The order of the low levels of BH₂⁵⁺ (line, R = 1 bohr)

Two electrons move in the continuum around fixed nuclei: H(1), B and H(2) lie on a line in that order, with spacing R, where R = 1. In atomic units Ĥ = h₁ + h₂ + 1/r₁₂, with h = −∇²/2 − 1/r_H(1) − 5/r_B − 1/r_H(2). Energies omit the nuclear repulsion, 2·5/1 + 1/2 = 10.5. The point group is D∞h, of whose rotations about the z axis only multiples of 45° are used to sort the states. Levels are numbered 1¹Σg⁺, 2¹Σg⁺, … in each sector. How much of their order can be proved?

Bounds are rounded outwards (lower ones down, upper ones up). Gaps come from the printed numbers.

The states of h below −2.1 are counted by the eigenvalues above 1 of its Birman–Schwinger kernel. Expanding that in 1518 Sturmians, with a bound on the rest, shows that eigenvalue number 15 is at most 0.896, so there are only 14: 4×σg + 2×σu + 2×πu + πg + δg. Gaussian orbitals |i⟩ approximate those, and 3×σg + 2×πu + 2×σu + πg + δg more allow for correlation. Bounds on their residuals prove h ≥ Σ eᵢ|i⟩⟨i| − 2.1(1 − P), where P projects on all 27. These are the main ones used below, with their radius about the centre of charge, their mean inverse distance from each kind of centre (which shows where they sit) and their e:

orbital | √⟨r²⟩ | ⟨1/r_H(1)⟩ | ⟨1/r_B⟩ | e
1σg | 0.346 | 1.00 | 5.00 | −14.502
1σu | 0.983 | 1.24 | 1.32 | −5.458
2σg | 1.16 | 1.04 | 1.39 | −4.959
1πu | 0.989 | 0.83 | 1.35 | −4.749
3σg | 1.5 | 0.91 | 0.81 | −2.980

Without repulsion a configuration has its bare energy, the sum of its e. A state with an electron outside P is only known to lie above −14.502 − 2.1 = −16.602, a ceiling on every bound from these orbitals. Bazley's projection restores part of the repulsion: by Cauchy–Schwarz, 1/r₁₂ is at least the operator that is (Q r₁₂ Q)⁻¹ on a set Q of configurations and 0 elsewhere, so that replacement lowers every level. Here Q holds all 729 products, and the true Ĥ in the same space gives upper bounds (17 s). Each gap is relative to the level's distance below the one-electron ion at −14.501.

level | leading configuration (uncertified) | its bare energy | lower | upper | gap
1¹Σg⁺ | (1σg)² 99% | −14.502 − 14.502 = −29.004 | −26.266 | −26.023 | 2.1%
1³Σu⁺ | 1σg 1σu 98% | −14.502 − 5.458 = −19.960 | −18.833 | −18.813 | 0.46%
1¹Σu⁺ | 1σg 1σu 97% | −14.502 − 5.458 = −19.960 | −18.722 | −18.675 | 1.1%
1³Σg⁺ | 1σg 2σg 99% | −14.502 − 4.959 = −19.461 | −18.487 | −18.473 | 0.35%
2¹Σg⁺ | 1σg 2σg 96% | −14.502 − 4.959 = −19.461 | −18.315 | −18.251 | 1.7%
1³Πu | 1σg 1πu 98% | −14.502 − 4.749 = −19.251 | −18.116 | −18.100 | 0.44%
1¹Πu | 1σg 1πu 96% | −14.502 − 4.749 = −19.251 | −18.003 | −17.965 | 1.1%
2³Σg⁺ | 1σg 3σg 99% | −14.502 − 2.980 = −17.482 | −16.744 | −16.710 | 1.5%
3¹Σg⁺ | 1σg 3σg 98% | −14.502 − 2.980 = −17.482 | −16.738 | −16.700 | 1.7%

The same calculation puts every other level at −16.602 or above, so exactly 4·1 + 1·2 + 3·3 + 1·6 = 21 states lie lower, counting each level's spin and spatial degeneracy. The proved order is 1¹Σg⁺ < 1³Σu⁺ < 1¹Σu⁺ < 1³Σg⁺ < 2¹Σg⁺ < 1³Πu < 1¹Πu < {2³Σg⁺, 3¹Σg⁺}, with overlapping enclosures in braces.

Separate Temple–Lehmann bounds with correlated Gaussians narrow 1¹Σg⁺ to [−26.03490663, −26.03489787], 1³Σu⁺ to [−18.818426, −18.818269] and 1¹Σu⁺ to [−18.684642, −18.684403].

Where one configuration makes up at least half of both a triplet and a singlet of the same symmetry, the best of these enclosures test Hund's rule. The means are those of the pure configuration in each spin:

configuration | levels | ⟨r₁₂⟩ | ⟨1/r₁₂⟩ | singlet − triplet | lower level
1σg 1σu | 1³Σu⁺, 1¹Σu⁺ | 0.996, 0.933 | 1.19, 1.38 | [0.133627, 0.134023] | triplet
1σg 2σg | 1³Σg⁺, 2¹Σg⁺ | 1.14, 1.12 | 1.02, 1.28 | [0.158, 0.236] | triplet
1σg 1πu | 1³Πu, 1¹Πu | 0.993, 0.931 | 1.21, 1.41 | [0.097, 0.151] | triplet
1σg 3σg | 2³Σg⁺, 3¹Σg⁺ | 1.47, 1.47 | 0.790, 0.809 | [−0.028, 0.044] | undecided